Building the Kantorovich potential of five electrons on 10 sites of a Lieb lattice

A finite lattice model has five electrons, at most one per site. The sites are A (2,0), B (3,0), C (3,1), D (0,2), E (1,2), F (2,2), G (3,2), H (4,2), J (5,2), K (1,3):

      A B
        C
  D E F G H J
    K

The softened Coulomb pair energy 120/(r + 1) is rounded to w = 60, 50, 40, 37, 31, 30, 29, 26, 24, 23, 20 at squared distances r² = 1, 2, 4, 5, 8, 9, 10, 13, 16, 17, 25. The mean occupations are ρ = A 0.9, B 0.9, C 0.8, D 0.3, E 0.3, F 0.4, G 0.4, H 0.4, J 0.3, K 0.3. A plan is a mixture of configurations (lists of occupied sites) with these means, and V is the least mean repulsion of any plan. No quantum state with these occupations has less.

The pair energies are
   B  C  D  E  F  G  H  J  K
A 60 50 31 37 40 37 31 26 29
B    60 26 31 37 40 37 31 26
C       29 37 50 60 50 37 31
D          60 40 30 24 20 50
E             60 40 30 24 60
F                60 40 30 50
G                   60 40 37
H                      60 29
J                         23

Given any potential u on the sites, call a configuration's repulsion minus its sum of u its net energy. If c is the lowest of the 252 net energies, averaging gives V ≥ c + Σ u_i ρ_i. Start from the Fermi–Amaldi potential, 4/5 of Σ_{j≠i} w_ij ρ_j, rounded: u = A 139, B 145, C 163, D 121, E 149, F 163, G 168, H 147, J 122, K 128. The lowest is BDFGJ, with c = 354 − 145 − 121 − 163 − 168 − 122 = −365, so V ≥ −365 + 733.2 = 368.2.

If every lowest configuration has at most k electrons in a set S, but ρ(S) > k, raising u on S by δ gains δ(ρ(S) − k), until a fuller configuration ties. Each step scans many sets for an S with a large gain. It lists the configurations that are lowest, then one that ties with them soonest and its present net energy.
1. S = ABCH has ρ = 3 but gets 1 from BDFGJ. ABDFH has 3 there, at 366 − 139 − 145 − 121 − 163 − 147 = −349, so δ = 16/2 = 8. Now u = (147, 153, 171, 121, 149, 163, 168, 155, 122, 128), c = −373, V ≥ 384.2.
2. S = ABC has ρ = 2.6 but gets at most 2 from ABDFH, ABEGJ, BDFGJ. ABCEH has 3 there, at 423 − 147 − 153 − 171 − 149 − 155 = −352, so δ = 21. Now u = (168, 174, 192, 121, 149, 163, 168, 155, 122, 128), c = −415, V ≥ 396.8.
3. S = ABCFG has ρ = 3.4 but gets 3 from ABCEH, ABDFH, ABEGJ. ABCDG has 4 there, at 423 − 168 − 174 − 192 − 121 − 168 = −400, so δ = 15. Now u = (183, 189, 207, 121, 149, 178, 183, 155, 122, 128), c = −460, V ≥ 402.8.
4. S = CFJ has ρ = 1.5 but gets 1 from ABCDG, ABCEH, ABCGK, ABDFH, ABEGJ. ABCFJ has 3 there, at 421 − 183 − 189 − 207 − 178 − 122 = −458, so δ = 2/2 = 1. Now u = (183, 189, 208, 121, 149, 179, 183, 155, 123, 128), c = −461, V ≥ 403.3.
5. S = BCDEFGHJK has ρ = 4.1 but gets 4 from ABCDG, ABCEH, ABCFJ, ABCGK, ABDFH, ABEGJ, ACDFH, ACDFJ. BCDFJ has 5 there, at 360 − 189 − 208 − 121 − 179 − 123 = −460, so δ = 1. Now u = (183, 190, 209, 122, 150, 180, 184, 156, 124, 129), c = −465, V ≥ 403.4.

The lowest configurations can now be mixed into ρ, and such a plan attains the bound:
probability | configuration | repulsion | sum of u
0.3 | ABCGK | 60 + 50 + 37 + 29 + 60 + 40 + 26 + 60 + 31 + 37 = 430 | 895
0.2 | ABCEH | 60 + 50 + 37 + 31 + 60 + 31 + 37 + 37 + 50 + 30 = 423 | 888
0.1 | ABCFJ | 60 + 50 + 40 + 26 + 60 + 37 + 31 + 50 + 37 + 30 = 421 | 886
0.1 | ABDFH | 60 + 31 + 40 + 31 + 26 + 37 + 37 + 40 + 24 + 40 = 366 | 831
0.1 | ABEGJ | 60 + 37 + 37 + 26 + 31 + 40 + 31 + 40 + 24 + 40 = 366 | 831
0.1 | ACDFH | 50 + 31 + 40 + 31 + 29 + 50 + 50 + 40 + 24 + 40 = 385 | 850
0.1 | BCDFJ | 60 + 26 + 37 + 31 + 29 + 50 + 37 + 40 + 20 + 30 = 360 | 825
Hence V = 0.3·430 + 0.2·423 + 0.1·421 + 0.1·366 + 0.1·366 + 0.1·385 + 0.1·360 = 403.4, which is 55 below the mean field, Σ_{i<j} w_ij ρ_i ρ_j = 458.4. Relative to that 55, the gap was 64% initially, 35% after step 1, 1.1% after step 3 and 0.18% after step 4.

Other starting points would have given:
trial potential | u, rounded | lowest | V ≥ | gap
zero | 0, 0, 0, 0, 0, 0, 0, 0, 0, 0 | ABDJK | 322 | 148%
the Hartree potential Σ_{j≠i} w_ij ρ_j | 174, 182, 203, 151, 186, 203, 209, 184, 153, 161 | BDFGJ | 372.5 | 56%
the potential of ρ less the one unit of charge nearest the site (its own first) | 168, 176, 191, 114, 144, 167, 173, 148, 117, 123 | ABEGJ | 395 | 15%